O(4) quantum rotors on the Laves graph

Each site of the infinite Laves graph (the cubic (10,3)-a net) has a unit vector n with 4 components, whose squared angular momentum L² has levels l(l + 2). A site has 3 neighbours.
H = ½ Σ L_i² − (3/2) Σ_⟨ij⟩ n_i·n_j.
Bound the ground-state energy per site, e.

Bounds are rounded outwards (lower ones down, upper ones up). Gaps come from the printed bounds.

Write the coupling as −(9/4)n·γn, where the matrix γ has 1/3 on bonds. Then −1 ≤ γ ≤ 1, and dropping L² gives e ≥ −9/4. Next give each bond the share |γ_ij| of its ends' kinetic energy. Its ground state is rotation invariant, and there it is |γ_ij| times the pendulum L² − (9/2) cos θ, with cos θ = n_i·n_j, which is tridiagonal on the zonal harmonics C_l, since cos θ C_l = ((l + 2)C_(l+1) + l C_(l−1))/(2l + 2). Its off-diagonal entries are negative, so putting any positive numbers in place of the C_l bounds it by the least ratio of a row's value to its C_l. Successive ratios C_l/C_(l−1) = 0.298, 0.167, 0.105, 0.0796, 1, 1, … give at least −1.342. The shares add up to ½ per site, so e ≥ −0.671.

Completing a square gives L_i² ≥ div F_i − F_i² for any tangent field F_i. For a matrix B = b(γ), let F_i be the part of (Bn)_i tangent to the sphere, and s = n_i·(Bn)_i. Then L_i² ≥ 3(B_ii − s) + s² − (Bn)_i², and s² − 3s ≥ −9/4. What is left of H is a quadratic form in unit vectors, which its extreme eigenvalue bounds, so
e ≥ (3/2) tr b − 9/8 − ½ max(b² + (9/2)γ),
with the trace taken per site and the maximum over −1 ≤ γ ≤ 1. Closed walks give tr γ² = 3/3² = 1/3, tr γ⁴ = 15/3⁴ and tr γ⁶ = 87/3⁶, while tr γ = tr γ³ = tr γ⁵ = 0.
b = 2.08 − 1.08γ has tr b = 2.08 and b² + (9/2)γ = 4.3264 + 0.0072γ + 1.1664γ² ≤ 5.5, so e ≥ −0.755.
b = 2.21 − 1.13γ − 0.4γ² has tr b ≈ 2.07667 and b² + (9/2)γ = 4.8841 − 0.4946γ − 0.4911γ² + 0.904γ³ + 0.16γ⁴ ≤ 4.966, so e ≥ −0.493.
b = 2.19 − 1.03γ − 0.39γ² − 0.22γ³ has tr b = 2.06 and b² + (9/2)γ = 4.7961 − 0.0114γ − 0.6473γ² − 0.1602γ³ + 0.6053γ⁴ + 0.1716γ⁵ + 0.0484γ⁶ ≤ 4.803, so e ≥ −0.437.
The spherical model's b = √(4.5 − (9/2)γ) has tr b ≥ 2.0063 by Gauss quadrature, so e ≥ −0.366, which is the spin-wave energy less 9/8, but for rounding and the error of that quadrature.

From above, independent rotors with |ψ|² = exp(κ cos θ) have ⟨cos θ⟩ = m(κ) = I₂(κ)/I₁(κ) and energy (3/8)κm − (9/4)m². At κ = 2.4, m = 0.4935 and e ≤ −0.103. Let h = (9/2)γn. The Jastrow state |ψ|² = exp(½β Σ n·h) has, by parts, the energy ((3/8)β − ½)⟨n·h⟩. Take β = 0.54. Given the neighbours, n·h has the mean |h|m(β|h|). As m(x)/x falls, |h| ≤ 9/2, and ⟨h²⟩ ≥ 27/4 by Griffiths' inequality, ⟨n·h⟩ ≥ (3/2)m(2.43) ≥ 0.7465, and e ≤ −0.222. Let |ψ|² be the distribution of the directions of Gaussian vectors, each component with covariance R = (9/2 + 0.29 − (9/2)γ)^(−1/2). Their correlation ρ ≥ 0.2144 across bonds gives ⟨n_i·n_j⟩ = (9π/32)ρ ₂F₁(½, ½; 3; ρ²) ≥ 0.1901. The kinetic energy is ⅛ of the Fisher information under rotations, which forgetting the lengths can't raise. So it is at most (3/2)(R_ii (R⁻¹)_ii − 1) ≤ 0.2117, and e ≤ 0.2117 − 9/4 × 0.1901 ≤ −0.216.

The table collects the lower bounds, by the degree of b. Gaps to −0.222 are relative to the best trial state's |e|, 0.222.
method | e ≥ | gap | seconds
single bonds | −0.671 | 202% | –
degree 1 | −0.755 | 240% | 0.004
degree 2 | −0.493 | 122% | 0.006
degree 3 | −0.437 | 97% | 0.007
degree 5 | −0.390 | 76% | 0.01
degree 8 | −0.372 | 68% | 0.04
square root | −0.366 | 65% | 0.08
So −0.366 ≤ e ≤ −0.222. Second-order perturbation theory gives −(3/2 × 9/4)/12 ≈ −0.281, which isn't excluded. Spin waves give −9/4 + 3/2 × 2.007 ≈ 0.76, above a trial state.

With the coupling scaled, and the better lower bound's gap relative to the size of the upper bound:
factor | e ≥ (bonds) | e ≥ (square root) | e ≤ | state | gap
1/8 | −0.01315 | −0.00586 | −0.00436 | Jastrow | 34%
1/4 | −0.0517 | −0.0234 | −0.0171 | Jastrow | 37%
1/2 | −0.1958 | −0.0926 | −0.0649 | Jastrow | 43%
2 | −1.99 | −1.37 | −0.98 | product | 40%
4 | −5.17 | −4.11 | −3.60 | product | 14%
16 | −27.69 | −25.09 | −24.22 | product | 3.6%